Anisotropic two-mode Rabi model with a cross-Kerr term: lowest level of a sector

A doublet (σz = ±1, σ₊ = σ₋† = |↑⟩⟨↓|) couples to untruncated oscillators a and b. In units of a's quantum,
H = a†a + b†b + 0.1σz + 0.1a†a b†b + 0.25(abσ₊ + a†b†σ₋) + 0.2(a†b†σ₊ + abσ₋).
Enclose the lowest energy E among the states that H connects to |0,0,↓⟩ (no quanta in a, none in b).

Bounds are rounded outwards (lower ones down, upper ones up). Gaps, misses and percentage errors come from the printed numbers.

abσ₊ annihilates |0,0,↓⟩, and a†b†σ₊ and a†b†σ₋ alternately generate |0,0,↓⟩, |1,1,↑⟩, |2,2,↓⟩, |3,3,↑⟩, |4,4,↓⟩, …. In this chain d(n) = ⟨n|H|n⟩ and β(n) = ⟨n−1|H|n⟩², counting sites from 0.
|2j,2j,↓⟩: d(2j) = 2j + 2j − 0.1 + 0.1(2j)² = 0.4j² + 4j − 0.1, β(2j) = 0.0625(2j)².
|2j+1,2j+1,↑⟩: d(2j+1) = (2j+1) + (2j+1) + 0.1 + 0.1(2j+1)² = 0.4j² + 4.4j + 2.2, β(2j+1) = 0.04(2j+1)².
Thus d = −0.1, 2.2, 4.3, 7, 9.5, 12.6, 15.5, 19, … and β = 0, 0.04, 0.25, 0.36, 1, 1, 2.25, 1.96, ….

For any weight q > 0, a link can lower the energy by at most qψ(n)² + (β/q)ψ(n−1)², by a completed square. So H ≥ diag R, with R(n) = d(n) − q(n) − β(n+1)/q(n+1) and q(0) = 0. The weights q(2j) = 2(2j) and q(2j+1) = 2(2j+1) give
R(2j) = 0.4j² + 4j − 0.1 − 2(2j) − 0.02(2j+1) = 0.4j² − 0.04j − 0.12,
R(2j+1) = 0.4j² + 4.4j + 2.2 − 2(2j+1) − 0.03125(2j+2) = 0.4j² + 0.3375j + 0.1375.
So R = −0.12, 0.1375, 0.24, 0.875, 1.4, … and E ≥ R(0) = −0.12.

Now keep sites 0 to 3 exact. Beyond site 3, R(n) ≥ R(4) = 1.4 ≥ x = −0.1178, so there the pivots of H − x, eliminated inwards by p(n) = d(n) − x − β(n+1)/p(n+1), are at least q(n). From q(4) = 8, rounding down:
p(3): 7.1178 − 1/8 → 6.9928
p(2): 4.4178 − 0.36/6.9928 → 4.3663
p(1): 2.3178 − 0.25/4.3663 → 2.2605
p(0): 0.0178 − 0.04/2.2605 → 0.0001
All are positive, so E ≥ −0.1178. The state ψ = (100, −9, 1) has Σψ² = 10082 and Σdψ² = −1000 + 178.2 + 4.3 = −817.5, and the links subtract 2(900√0.04 + 9√0.25) ≥ 369, so ⟨H⟩ ≤ (−817.5 − 369)/10082 ≤ −0.1176.

The coupling lowers the level by S = d(0) − E ≈ 0.0177. Each row is a separate certificate, whose pivots keep more digits than the worked ones.
last site kept | lower (pivots) | upper (chain cut there) | gap/S | time
1 | −0.11774 | −0.11726 | 0.027 | 3 ms
2 | −0.1176966 | −0.1176905 | 3.4e-4 | 4 ms
3 | −0.117695687 | −0.117695594 | 5.3e-6 | 4 ms

The bound −0.12 misses by 13% of S, of which 88% is ⟨R⟩ − R(0) and 12% the dropped squares. Uncertified, ⟨a†a⟩ ≈ 0.00797, ⟨b†b⟩ ≈ 0.00797 and ⟨σz⟩ ≈ −0.984.

Second-order perturbation theory about site 0 gives −0.1 − 0.04/2.3 ≈ −0.11739130, which is too high by 1.7% of S. Fourth order adds (0.04/2.3²)(0.04/2.3 − 0.25/4.4) ≈ −0.00029812, and the sum, −0.11768942, is too high by 0.035% of S. Without the odd links (rotating-wave approximation) the lowest level is the unpaired |0,0,↓⟩, at −0.1, which is too high by 100% of S.

With the couplings scaled by λ, new round weights, and the miss and S taken from each row's upper bound:
λ | bound from the least R | E | its miss/S
0.25 | −0.101250 | [−0.101089, −0.101088] | 15%
0.5 | −0.105000 | [−0.104367, −0.104366] | 15%
1.5 | −0.14500 | [−0.14072, −0.14071] | 11%
2 | −0.18000 | [−0.17477, −0.17476] | 7.0%
3 | −0.3250 | [−0.2862, −0.2861] | 21%